Critical couplings of the well (1 − r)²e^(−r), from Birman–Schwinger traces

In the continuum in three dimensions, H = −∇² − g v(r) (ħ = 1, mass ½), with v(r) = (1 − r)²e^(−r). Bound states with ℓ = 0 appear at couplings g₁ < g₂ < …. Bound the first two from the sums Tₙ = Σⱼ gⱼ⁻ⁿ, then repeat for v multiplied by e^(−r) and for v multiplied by r.

Bounds are rounded outwards (lower ones down, upper ones up). Percentages come from the printed numbers.

At zero energy the reduced radial function obeys f″ = −g v f. Starting from f(∞) = 1, it is regular when the Jost function D(g) = f(0) vanishes. In f = Σ(−g)ⁿfₙ, with f₀ = 1, each fₙ₊₁ is v fₙ integrated twice from infinity. With D = Σ(−g)ⁿdₙ:

v f₀ = (1 − 2r + r²)e^(−r)
f₁ = (3 + 2r + r²)e^(−r)
d₁ = 3
v f₁ = (3 − 4r + r⁴)e^(−2r)
f₂ = (13/8 + 2r + 9r²/4 + r³ + r⁴/4)e^(−2r)
d₂ = 13/8 = 1.625
v f₂ = (13/8 − 5r/4 − r²/8 − 3r³/2 + r⁴/2 + r⁵/2 + r⁶/4)e^(−3r)
f₃ = (2155/5832 + 595r/972 + 71r²/72 + 137r³/162 + 14r⁴/27 + r⁵/6 + r⁶/36)e^(−3r)
d₃ = 2155/5832 ≈ 0.3695130
v f₃ = (2155/5832 − 185r/1458 + 383r²/2916 − 125r³/243 − 121r⁴/648 − 2r⁵/81 + 23r⁶/108 + r⁷/9 + r⁸/36)e^(−4r)
f₄ = (123889/2654208 + 278095r/2985984 + 549059r²/2985984 + 6869r³/31104 + 17207r⁴/82944 + 1343r⁵/10368 + 193r⁶/3456 + r⁷/72 + r⁸/576)e^(−4r)
d₄ = 123889/2654208 ≈ 0.04667645
d₅ ≈ 0.003769370

Decimals are shown rounded, and later steps use unrounded values. D is the determinant Π(1 − g/gⱼ) of a positive kernel, so T₁ = d₁, T₂ = d₁T₁ − 2d₂, and so on by Newton's identities:

T₂ = 9 − 13/4 = 23/4 = 5.75
T₃ = 69/4 − 39/8 + 2155/1944 = 6553/486 ≈ 13.48354
T₄ = 6553/162 − 299/32 + 2155/1944 − 123889/663552 = 63758125/1990656 ≈ 32.02870
T₅ ≈ 76.17887

Positivity means Tₙ^(−1/n) < g₁ < Tₙ₋₁/Tₙ. By Bonferroni's inequalities, the first zero of D cut off at order n is a lower bound for odd n and an upper one for even n. A validated node count gives 0.420373081 < g₁ < 0.420373082, and brackets give each printed bound's relative error, from the middle of that interval.

n | Tₙ^(−1/n) | Tₙ₋₁/Tₙ | zero at order n
1 | 0.333 (21%) | none | 0.333 (21%)
2 | 0.4170 (0.80%) | 0.522 (24%) | 0.437 (4.0%)
3 | 0.42014 (0.055%) | 0.4265 (1.5%) | 0.41960 (0.18%)
4 | 0.420353 (0.0048%) | 0.42099 (0.15%) | 0.420400 (0.0064%)
5 | 0.4203713 (0.00042%) | 0.420441 (0.016%) | 0.42037244 (0.00015%)

Four traces also define a 2×2 Ritz problem, (T₁ − gT₂)(T₃ − gT₄) = (T₂ − gT₃)², or g² − 7.865267g + 3.131617 = 0. Its roots G₁ ≈ 0.420656 and G₂ ≈ 7.4446 give g₁ ≤ 0.42066, 2.2 times closer than T₃/T₄, and g₂ ≤ 7.45. Taking G₂⁻⁴ ≈ 0.000326 out of T₄ raises that trace's bound from 0.4203539 to g₁ ≥ 0.4203550, which removes 5.7% of its error. Taking G₁⁻² ≈ 5.6513 out of T₂ gives g₂ ≥ 3.18, which is 13% below the node count's g₂ ≈ 3.6377.

For v multiplied by e^(−r):
v f₀ = (1 − 2r + r²)e^(−2r)
f₁ = (1/8 + r²/4)e^(−2r)
d₁ = 1/8 = 0.125
v f₁ = (1/8 − r/4 + 3r²/8 − r³/2 + r⁴/4)e^(−4r)
f₂ = (9/2048 − r/256 + 3r²/256 + r⁴/64)e^(−4r)
d₂ = 9/2048 ≈ 0.004394531
v f₂ = (9/2048 − 13r/1024 + 49r²/2048 − 7r³/256 + 7r⁴/256 − r⁵/32 + r⁶/64)e^(−6r)
f₃ = (809/11943936 − 7r/62208 + 67r²/221184 − 19r³/82944 + 11r⁴/27648 + r⁶/2304)e^(−6r)
d₃ = 809/11943936 ≈ 0.00006773312
d₄ ≈ 5.827965×10⁻⁷
T₂ = 1/64 − 9/1024 = 7/1024 ≈ 0.006835938
T₃ = 7/8192 − 9/16384 + 809/3981312 = 253/497664 ≈ 0.0005083751
T₄ = 253/3981312 − 63/2097152 + 809/95551488 − 912377/391378894848 ≈ 0.00003964160
Then g² − 117.9995g + 1340.816 = 0, so 12.603 ≤ g₁ ≤ 12.74 and, from T₂, 38.5 ≤ g₂ ≤ 105.3.

For v multiplied by r:
v f₀ = (r − 2r² + r³)e^(−r)
f₁ = (14 + 11r + 4r² + r³)e^(−r)
d₁ = 14
v f₁ = (14r − 17r² − 4r³ + 4r⁴ + 2r⁵ + r⁶)e^(−2r)
f₂ = (521/16 + 55r + 359r²/8 + 51r³/2 + 73r⁴/8 + 2r⁵ + r⁶/4)e^(−2r)
d₂ = 521/16 = 32.5625
v f₂ = (521r/16 − 81r²/8 − 521r³/16 − 37r⁴/4 + 3r⁵ + 37r⁶/4 + 43r⁷/8 + 3r⁸/2 + r⁹/4)e^(−3r)
f₃ = (177097/5832 + 924719r/11664 + 98357r²/972 + 115199r³/1296 + 18337r⁴/324 + 2839r⁵/108 + 9r⁶ + 155r⁷/72 + r⁸/3 + r⁹/36)e^(−3r)
d₃ = 177097/5832 ≈ 30.36643
d₄ ≈ 15.21711
T₂ = 196 − 521/8 = 1047/8 = 130.875
T₃ = 7329/4 − 3647/8 + 177097/1944 = 1426385/972 ≈ 1467.474
T₄ = 9984695/486 − 545487/128 + 1239679/2916 − 11632137133/191102976 ≈ 16647.28
Then g² − 1.625133g + 0.1353954 = 0, so 0.0880370 ≤ g₁ ≤ 0.088089 and, from T₂, 0.706 ≤ g₂ ≤ 1.538.

In these two cases node counts give g₁ ≈ 12.621 and 0.0880401, and g₂ ≈ 45.498 and 0.79925, so g₂/g₁ goes from 8.65 to 3.60 and 9.08. Bargmann's 1/T₁ now falls short of g₁ by 37% and 19%, and T₂^(−1/2) by 4.2% and 0.71%.